Sharing the kinetic energy among the terms of the potential −1/r + r⁶ in two dimensions

In the continuum in two dimensions, H = −∇² + V(r) (ħ = 1, mass ½), with V(r) = −1/r + r⁶. Bound the lowest level E for |m| = 1, |m| = 2 and |m| = 4 by splitting H into two one-term problems. Errors, in brackets, are relative to the kinetic energy.

Bounds are rounded outwards (lower ones down, upper ones up), and the scaled levels ε are rounded down. Errors come from the printed numbers.

Give each term a share x of T = −∇². The lowest level of a sum is at least the sum of the lowest levels, which by scaling are ε/x for −1/r and x^(3/4) ε for r⁶. Each ε is the level for coefficients of unit size. It depends on λ, where the centrifugal term is (λ² − ¼)/r². For −1/r, ε = −1/(1 + 2λ)². Validated node counts bound ε from below in the other cases. The best shares make ⟨T⟩ equal in the pieces' own ground states. Next, λ²/r² can have its own shares y, so that a piece's kinetic part is proportional to x(−d²/dr² − 1/(4r²)) + yλ²/r², and its own λ is λ√(y/x). The best y make the pieces agree on ⟨1/r²⟩ too. Moments are uncertified, as is a piece's slack, which is its energy in the true state minus its lowest level. Errors are measured from the middle of the true level's interval.

For |m| = 1, λ = 1, and the true level has 4.9816 < E < 4.9817, ⟨T⟩ ≈ 4.91 and ⟨1/r²⟩ ≈ 2.27. With ε = −1/9 and 6.29849, equal shares give −0.222 + 3.745, or E ≥ 3.52 (30%), and ⟨T⟩ ≈ 0.444 and 5.62. Shares 0.15 and 0.85 give −0.741 + 5.576, or E ≥ 4.83 (3.1%), with ⟨T⟩ ≈ 4.94 and 4.92, and ⟨1/r²⟩ ≈ 3.29 and 2.15. With both kinds of share:
term | x | y | own λ | ε | level | ⟨1/r²⟩ | share of slack
−1/r | 0.047 | 0.245 | 2.2831 | −0.0322751 | −0.6867 | 2.30 | 93%
r⁶ | 0.953 | 0.755 | 0.89008 | 5.84914 | 5.6417 | 2.30 | 7%
This sums to E ≥ 4.955 (0.54%), so y removes 82% of the error. The radial function r exp(−½(r/b)²) has ⟨H⟩ ≈ 2/b² − 0.886227/b + 24b⁶. At b = 0.627 that is 5.087 − 1.413 + 1.458, so E ≤ 5.14 (3.2%). The radial function r exp(−½(r/b)^2.5) has ⟨H⟩ ≈ 2.9317/b² − 1.02759/b + 6.71505b⁶. At b = 0.772 that is 4.9191 − 1.3311 + 1.4215, so E ≤ 5.010 (0.58%).

For |m| = 2, λ = 2, and the true level has 9.76425 < E < 9.76426, ⟨T⟩ ≈ 8.26 and ⟨1/r²⟩ ≈ 1.26. With ε = −0.04 and 10.8219, equal shares give −0.080 + 6.435, or E ≥ 6.35 (41%), and ⟨T⟩ ≈ 0.160 and 9.65. Shares 0.0696 and 0.9304 give −0.5747 + 10.2519, or E ≥ 9.677 (1.1%), with ⟨T⟩ ≈ 8.26 and 8.26, and ⟨1/r²⟩ ≈ 1.65 and 1.25. With both kinds of share:
term | x | y | own λ | ε | level | ⟨1/r²⟩
−1/r | 0.015 | 0.0965 | 5.0728 | −0.00804994 | −0.536663 | 1.27
r⁶ | 0.985 | 0.9035 | 1.9155 | 10.4109 | 10.293556 | 1.27
This sums to E ≥ 9.7568 (0.090%), so y removes 91% of the error. The radial function r² exp(−½(r/b)^2.7) has ⟨H⟩ ≈ 5.32082/b² − 0.848308/b + 9.65793b⁶. At b = 0.802 that is 8.2724 − 1.0577 + 2.5700, so E ≤ 9.785 (0.25%).

For |m| = 4, λ = 4, and the true level has 21.04509 < E < 21.04510, ⟨T⟩ ≈ 16.5 and ⟨1/r²⟩ ≈ 0.776. With ε = −1/81 and 21.9019, equal shares give −0.025 + 13.023, or E ≥ 12.9 (49%), and ⟨T⟩ ≈ 0.0494 and 19.5. Shares 0.0273 and 0.9727 give −0.4522 + 21.4519, or E ≥ 20.999 (0.28%), with ⟨T⟩ ≈ 16.6 and 16.5, and ⟨1/r²⟩ ≈ 0.920 and 0.773. With both kinds of share:
term | x | y | own λ | ε | level | ⟨1/r²⟩
−1/r | 0.0047 | 0.0331 | 10.615 | −0.00202354 | −0.43054 | 0.776
r⁶ | 0.9953 | 0.9669 | 3.9425 | 21.5498 | 21.47379 | 0.776
This sums to E ≥ 21.0432 (0.011%), so y removes 96% of the error. The radial function r⁴ exp(−½(r/b)^2.7) has ⟨H⟩ ≈ 9.87727/b² − 0.663246/b + 25.2598b⁶. At b = 0.773 that is 16.5302 − 0.8580 + 5.3890, so E ≤ 21.062 (0.10%).